Casimir inequalities for the spin-(½, 3/2) Heisenberg ladder with unequal diagonals

Each cell n ∈ ℤ has spins aₙ and bₙ of lengths ½ and 3/2 (ħ = 1), and

H = Σₙ [2 (aₙ·aₙ₊₁ + bₙ·bₙ₊₁) + 3 aₙ·bₙ + aₙ·bₙ₊₁ + 4 bₙ·aₙ₊₁].

Bound the ground-state energy per cell, e, in exact rationals by adding angular momenta.

Bounds and percentage ranges are rounded outwards (lower ends down, upper ends up), but a fraction's decimal after ≈ is rounded to the nearest. The gap and percentages come from the printed bounds.

Averaged over n, let x = ⟨aₙ·aₙ₊₁⟩, y = ⟨bₙ·bₙ₊₁⟩, z = ⟨aₙ·bₙ⟩, u = ⟨aₙ·bₙ₊₁⟩ and v = ⟨bₙ·aₙ₊₁⟩, so that e = 2x + 2y + 3z + u + 4v. A block here is two groups of spins, with one coupling inside each and one between them. The pairs in a group of total length A add up to [A(A + 1) − Σs(s + 1)]/2, and groups of lengths A ≥ B have a scalar product in [−B(A + 1), AB]. A block's lowest level is a linear inequality on the means, and a linear program combines these.

Single bonds give x ≥ −3/4, y ≥ −15/4, z ≥ −5/4, u ≥ −5/4 and v ≥ −5/4, so e ≥ −3/2 − 15/2 − 15/4 − 5/4 − 5 = −19.

Blocks of three spins:
- With a₁ + b₁ of length 1 or 2, 4 a₂·(a₁ + b₁) + a₁·b₁ is at least −4 − 5/4 = −21/4 or −6 + 3/4 = −21/4, so 4x + z + 4v ≥ −21/4 (the last optimum had −37/4).
- (a₁ + b₁ + b₂)² ≥ 3/4 (spin ½ or more) puts its three pairs' sum at or above (3/4 − 3/4 − 2×15/4)/2, so y + z + u ≥ −15/4 (was −25/4).
- With b₁ + b₂ of length 0, 1, 2 or 3, 4 a₁·(b₁ + b₂) + b₁·b₂ is at least 0 − 15/4 = −15/4, −4 − 11/4 = −27/4, −6 − 3/4 = −27/4 or −8 + 9/4 = −23/4, so y + 4z + 4u ≥ −27/4 (was −55/4).
- (b₁ + a₂ + b₂)² ≥ 3/4 (spin ½ or more) puts its three pairs' sum at or above (3/4 − 2×15/4 − 3/4)/2, so y + z + v ≥ −15/4 (was −25/4).
- a₂·(b₁ + b₃) ≥ −½×(3 + 1), so u + v ≥ −2 (was −5/2).
Then e = (1/2)(4x + z + 4v) + (1/12)(y + z + u) + (1/6)(y + 4z + 4u) + (7/4)(y + z + v) + (1/4)(u + v) ≥ −21/8 − 5/16 − 9/8 − 105/16 − 1/2 = −89/8 = −11.125. An optimal point is x = −5/16, y = −11/4, z = 0, u = −1, v = −1.

Blocks of four spins:
- With a₁ + b₁ + b₂ of length ½, 3/2, 5/2 or 7/2, 3 a₂·(a₁ + b₁ + b₂) + a₁·b₁ + a₁·b₂ + b₁·b₂ is at least −9/4 − 15/4 = −6, −15/4 − 9/4 = −6, −21/4 + 1/4 = −5 or −27/4 + 15/4 = −3, so 3x + y + 4z + u + 3v ≥ −6 (was −123/16).
- With a₂ + b₂ of length 1 or 2, 2 (b₁ + a₃)·(a₂ + b₂) + 3 a₂·b₂ is at least −6 − 15/4 = −39/4 or −12 + 9/4 = −39/4, so 2x + 2y + 3z + 4v ≥ −39/4 (was −81/8).
- With a₂ + b₂ of length 1 or 2, (b₁ + b₃)·(a₂ + b₂) + 2 a₂·b₂ is at least −4 − 5/2 = −13/2 or −8 + 3/2 = −13/2, so 2y + 2z + u + v ≥ −13/2 (was −15/2).
Then e = (1/5)(3x + y + 4z + u + 3v) + (1/10)(2x + 2y + 3z + 4v) + (3/10)(4x + z + 4v) + (4/5)(2y + 2z + u + v) + v ≥ −6/5 − 39/40 − 63/40 − 26/5 − 5/4 = −51/5 = −10.2. An optimal point is x = −3/20, y = −11/4, z = 7/20, u = −9/20, v = −5/4.

Blocks of up to five spins:
- With a₂ + b₂ of length 1 or 2, 4 (a₂ + b₂)·(b₁ + a₃ + b₃) + 9 a₂·b₂ is at least −18 − 45/4 = −117/4 or −36 + 27/4 = −117/4, so 4x + 8y + 9z + 4u + 8v ≥ −117/4 (was −125/4).
- With b₁ + b₂ of length 0, 1, 2 or 3, 4 a₂·(b₁ + b₂) + b₁·b₂ is at least 0 − 15/4 = −15/4, −4 − 11/4 = −27/4, −6 − 3/4 = −27/4 or −8 + 9/4 = −23/4, so y + 4z + 4v ≥ −27/4.
Then e = (2/21)(3x + y + 4z + u + 3v) + (19/84)(4x + 8y + 9z + 4u + 8v) + (17/84)(4x + z + 4v) + (2/21)(y + 4z + 4v) + (5/7)v ≥ −4/7 − 741/112 − 17/16 − 9/14 − 25/28 = −137/14 ≈ −9.7857. An optimal point is x = −3/28, y = −69/28, z = 5/28, u = −5/28, v = −5/4. Such blocks of six gain nothing in x, y, z, u and v alone.

Bring in the uncoupled p = ⟨bₙ·aₙ₊₂⟩, which must cancel in the end:
- With a₂ + b₂ + a₃ of length ½, 3/2 or 5/2, 3 (b₁ + b₃)·(a₂ + b₂ + a₃) + 8 (a₂·b₂ + a₂·a₃ + b₂·a₃) is at least −6 − 18 = −24, −18 − 6 = −24 or −30 + 14 = −16, so 8x + 6y + 11z + 3u + 11v + 3p ≥ −24.
- With b₁ + a₂ of length 1 or 2, −4 a₃·(b₁ + a₂) + b₁·a₂ is at least −2 − 5/4 = −13/4 or −4 + 3/4 = −13/4, so −4x + v − 4p ≥ −13/4.
Then e = (3/20)(4x + 8y + 9z + 4u + 8v) + (2/15)(8x + 6y + 11z + 3u + 11v + 3p) + (11/60)(4x + z + 4v) + (1/10)(−4x + v − 4p) + (1/2)v ≥ −351/80 − 16/5 − 77/80 − 13/40 − 5/8 = −19/2 = −9.5. An optimal point is x = −1/4, y = −11/4, z = 3/4, u = −3/4, v = −5/4, p = 3/4.

All two-group blocks of up to six among seven consecutive spins (ordered a₁, b₁, a₂, …), with 12 unknowns, stay at −19/2. The uncoupled p was picked with hindsight, by trying subsets of the means in this program's certificate.

From above, take products of blocks in which two groups at full length are coupled to their least total spin. The projection theorem gives the moments, and a bond between blocks has their product. Periods of 1, 2, 3 and 4 cells were searched.
- Single spins, repeated every two cells: point a₁, b₁ up and a₂, b₂ down. Then x = −1/4, y = −9/4, z = 3/4, u = −3/4 and v = −3/4, so e ≤ −13/2 = −6.5.
- Pairs, repeated every two cells: couple b₁ with a₂ to total spin 1, pointing down, so that ⟨b₁·a₂⟩ = −5/4, ⟨bᶻ₁⟩ = −5/4 and ⟨aᶻ₂⟩ = 1/4; likewise b₂ with a₃, pointing up. Then x = −1/16, y = −25/16, z = 5/16, u = −5/16 and v = −5/4, so e ≤ −61/8 = −7.625.
- Up to four spins: nothing lower was found.

Numerically, weighted clusters of 9 spins certify e ≥ −9.032 (2 s for the best cluster tried), and a matrix-product state of bond dimension 32 certifies e ≤ −8.731 (1 s). The gap between the rational bounds −19/2 and −61/8 is 1.875, about 21% of |e| ≈ 8.731. By the numerical bounds, the rational lower bound's own error is 24 to 42% of that gap.

The matrix-product state has x = −0.1978, y = −2.4759, z = 0.6173, u = −0.4918, v = −1.1860 and p = 0.6265 (uncertified). Its excess over −19/2, which includes its own error, is the sum of each inequality's slack times its multiplier:

inequality | slack | multiplier | product
4x + 8y + 9z + 4u + 8v ≥ −117/4 | 2.7521 | 3/20 | 0.4128
8x + 6y + 11z + 3u + 11v + 3p ≥ −24 | 1.7106 | 2/15 | 0.2281
4x + z + 4v ≥ −21/4 | 0.3321 | 11/60 | 0.0609
−4x + v − 4p ≥ −13/4 | 0.3492 | 1/10 | 0.0349
v ≥ −5/4 | 0.0640 | 1/2 | 0.0320

These products, from the rounded means, add up to 0.7687.